Moment hierarchy for the spin-5/2 Heisenberg model on the stacked trellis lattice, J = (0.5, 0.8, 0.8, 1)

Spins 5/2 sit on the infinite stacked trellis lattice (identical layers directly above each other). Its 3D cell has two sites (A1, A2), and A1(1,0,0) is A1 shifted by (1,0,0) cells. Each cell's seven bonds form four symmetry classes:
class 1, J₁ = 0.5: A1–A1(1,0,0), A2–A2(1,0,0) (in a layer, making chains)
class 2, J₂ = 0.8: A1–A2, A1–A2(1,0,0) (in a layer, making chains)
class 3, J₃ = 0.8: A1–A2(0,1,0) (in a layer, making dimers)
class 4, J₄ = 1: A1–A1(0,0,1), A2–A2(0,0,1) (between layers, making chains)
H = Σ J Sᵢ·Sⱼ counts each bond once, with ħ = 1. Bound the ground-state energy per site, e.

Bounds and proved ranges are rounded outwards (lower ends down, upper ends up). Gaps and percentages come from the printed numbers.

Let c₁, c₂, c₃, c₄ be the means of ⟨S·S⟩ over each class. Then e = 0.5 c₁ + 0.8 c₂ + 0.4 c₃ + c₄. Adding angular momenta shows 2c₄ ≥ −15 on a two-arm star (A1, A1(0,0,1), A1(0,0,−1)), c₃ + 2c₄ ≥ −85/4 on a three-arm star (A1, A1(0,0,1), A1(0,0,−1), A2(0,1,0)), 2c₁ + c₃ + 2c₄ ≥ −135/4 on a five-arm star (A1, A1(1,0,0), A1(−1,0,0), A1(0,0,1), A1(0,0,−1), A2(0,1,0)) and c₁ + 2c₂ ≥ −51/4 on a triangle (A1, A2, A2(1,0,0)). Multiplying by 0.1, 0.35, 0.05 and 0.4 and summing gives e ≥ −15.7250.

Any state bounds e from above. These repeat a unit along the given cell vectors, perhaps with commuting or disjoint gates on top, so that interval arithmetic can evaluate them on the infinite lattice.
optimized unit | repeated by | e ≤
22 unentangled spins | (2,−1,−1) (1,1,−1) (1,0,3) | −12.6203
22 spins with 77 commuting gates exp(−iθSᶻSᶻ), one a bond, in local axes | (2,−1,−1) (1,1,−1) (1,0,3) | −13.1682
three 6-site and one 4-site cluster | (2,−1,−1) (1,1,−1) (1,0,3) | −12.8646
three 6-site and one 4-site cluster joined by ten 2-site gates | (2,−1,−1) (1,1,−1) (1,0,3) | −13.0161

The matrix ⟨P†Q⟩ over any list of operators is positive semidefinite in every state. A ground state averaged over symmetries keeps its energy, so entries can be equated under translations and 8 point operations, and many vanish or coincide by spin symmetries and time reversal. Optimizing over the remaining entries, or moments, is a semidefinite program, whose dual certificate is verified in interval arithmetic. The list is centred on A1, with 1 included, and reach is the sum of an operator's sites' distances from the centre, in bonds. For example, with A1, A1(1,0,0), A2 as sites 0 to 2, the matrix's real part, summed over components, includes
P \ Q | S₀ | S₁ | S₂ | iS₀×S₁ | iS₀×S₂
S₀ | 35/4 | c₁ | c₂ | −c₁ | −c₂
S₁ | c₁ | 35/4 | ⟨S₁·S₂⟩ | c₁ | 0
S₂ | c₂ | ⟨S₁·S₂⟩ | 35/4 | 0 | c₂
iS₀×S₁ | −c₁ | c₁ | 0 | 1225/16 − c₁ − ⟨(S₀·S₁)²⟩ | (35/4)⟨S₁·S₂⟩ − Re⟨(S₀·S₁)(S₀·S₂)⟩
iS₀×S₂ | −c₂ | 0 | c₂ | (35/4)⟨S₁·S₂⟩ − Re⟨(S₀·S₁)(S₀·S₂)⟩ | 1225/16 − c₂ − ⟨(S₀·S₂)²⟩

rung | operators added (how many) | moments | e ≥ | relative gap to −13.1682 | uncertified c₁, c₂, c₃, c₄ | seconds
1 | Sᵢ to reach 1 (8) | 12 | −18.0251 | 37% | −5.94, −3.50, −8.75, −8.75 | <0.1
2 | Sᵢ to reach 2 (30) | 50 | −18.0251 | 37% | −5.96, −3.49, −8.75, −8.75 | <0.1
3 | Sᵢ·Sⱼ on bonds to reach 2 (10) | 72 | −18.0251 | 37% | −5.96, −3.50, −8.75, −8.75 | <0.1
4 | Sᵢ×Sⱼ on bonds to reach 3 (46) | 346 | −13.9478 | 5.9% | −4.34, −2.83, −6.68, −6.84 | 0.2
5 | rank-2 SᵢSⱼ on bonds to reach 2 (10) | 346 | −13.9478 | 5.9% | −4.34, −2.83, −6.68, −6.84 | 0.2
6 | products of spins two steps apart to reach 2 (120) | 1213 | −13.7855 | 4.7% | −4.23, −2.82, −6.61, −6.77 | 1
7 | three-spin products to reach 2 (84) | 1399 | −13.7468 | 4.4% | −4.21, −2.77, −6.62, −6.78 | 2
8 | Sᵢ to reach 4 (159); Sᵢ·Sⱼ on bonds to reach 4 (58); rank-2 SᵢSⱼ on bonds to reach 3 (46); products of spins two steps apart to reach 3 (192) | 4396 | −13.6689 | 3.8% | −4.22, −2.74, −6.58, −6.73 | 27
Rank 2 is the symmetric traceless part of the tensor product, and pairs two steps apart get all three products. Three-spin products live on connected triples, as Sᵢ(Sⱼ·Sₖ) and Sᵢ·(Sⱼ×Sₖ). The levels of a two-arm star require 2c₄ ≥ −15, but rungs 1, 2 and 3 have −17.50, −17.50 and −17.50. Rung 4 has −13.68.

Starting from rung 7's −13.7468, each group of operators is either dropped or extended by one shell, and the extensions' gains were used to choose rung 8:
operators | e ≥ if dropped | next reach (how many) | moments | e ≥ if extended
Sᵢ | −14.0031 | 3 (77) | 1993 | −13.7149
Sᵢ·Sⱼ on bonds | −13.7730 | 3 (46) | 1690 | −13.7446
Sᵢ×Sⱼ on bonds | −13.8649 | 4 (58) | 1628 | −13.7456
rank-2 SᵢSⱼ on bonds | −13.7468 | 3 (46) | 1690 | −13.7468
products of spins two steps apart | −13.8622 | 3 (192) | 1967 | −13.7376
three-spin products | −13.7855 | not run | – | –
Dropping Sᵢ costs most, 0.2563 or 44% of that rung's gap. Of the extensions that were run, that of Sᵢ gains most, 0.0319 or 5.5% of that rung's gap. Adding Sᵢ×Sⱼ on bonds gained 4.0773 at first, but only 0.1181 of that is lost by dropping them now.

Rung 8 raises the −15.7250 worked out above to −13.6689, with a separate certificate that isn't printed. So −13.6689 ≤ e ≤ −13.1682, which is 0.5479 to 1.0486 below the unentangled state's −12.6203. Minimizing and maximizing a mean under rung 7 and e ≤ −13.1682 bounds it too.
symmetry-averaged mean | rung 8, uncertified | best trial state | proved range
c₁ | −4.216 | −4.109 | −6.444 to 0.080 (valid, but the solve stopped short)
c₂ | −2.745 | −2.708 | −4.832 to −0.783
c₃ | −6.576 | −6.487 | not run
c₄ | −6.735 | −6.353 | −7.182 to −5.827
S·S on A1–A2(1,1,0) (2 steps) | 4.016 | not run | −0.234 to 5.994 (valid, but the solve stopped short)
S·S on A1–A2(0,0,1) (2 steps) | 2.517 | not run | 0.654 to 4.414
S·S on A1–A2(1,1,1) (3 steps) | −4.011 | not run | −6.213 to 0.299 (valid, but the solve stopped short)
S·S on A1–A2(−1,0,1) (3 steps) | −5.617 | not run | not run
S·S on A1–A2(2,1,1) (4 steps) | −0.540 | not run | not run

At other values of J₂, rung 7 and a state with commuting gates, its repeating unit and angles chosen afresh for each row, give these bounds, beside the rung's uncertified means:
J₂ | e ≥ | e ≤ | relative gap | c₁ | c₂ | c₃ | c₄ | S·S on A1–A2(1,1,0)
0.2 | −12.6987 | −12.4089 | 2.3% | −6.20 | −0.73 | −6.65 | −6.79 | 5.86
0.4 | −12.9131 | −12.4236 | 3.9% | −5.78 | −1.41 | −6.65 | −6.80 | 5.48
0.6 | −13.2627 | −12.6319 | 5.0% | −5.13 | −2.08 | −6.64 | −6.79 | 4.88
1 | −14.3744 | −13.7146 | 4.8% | −2.98 | −3.51 | −6.58 | −6.75 | 2.88
1.2 | −15.1494 | −14.2129 | 6.6% | −1.50 | −4.24 | −6.53 | −6.70 | 1.46
1.6 | −17.1250 | −16.5587 | 3.4% | 1.87 | −5.59 | −6.37 | −6.56 | −1.88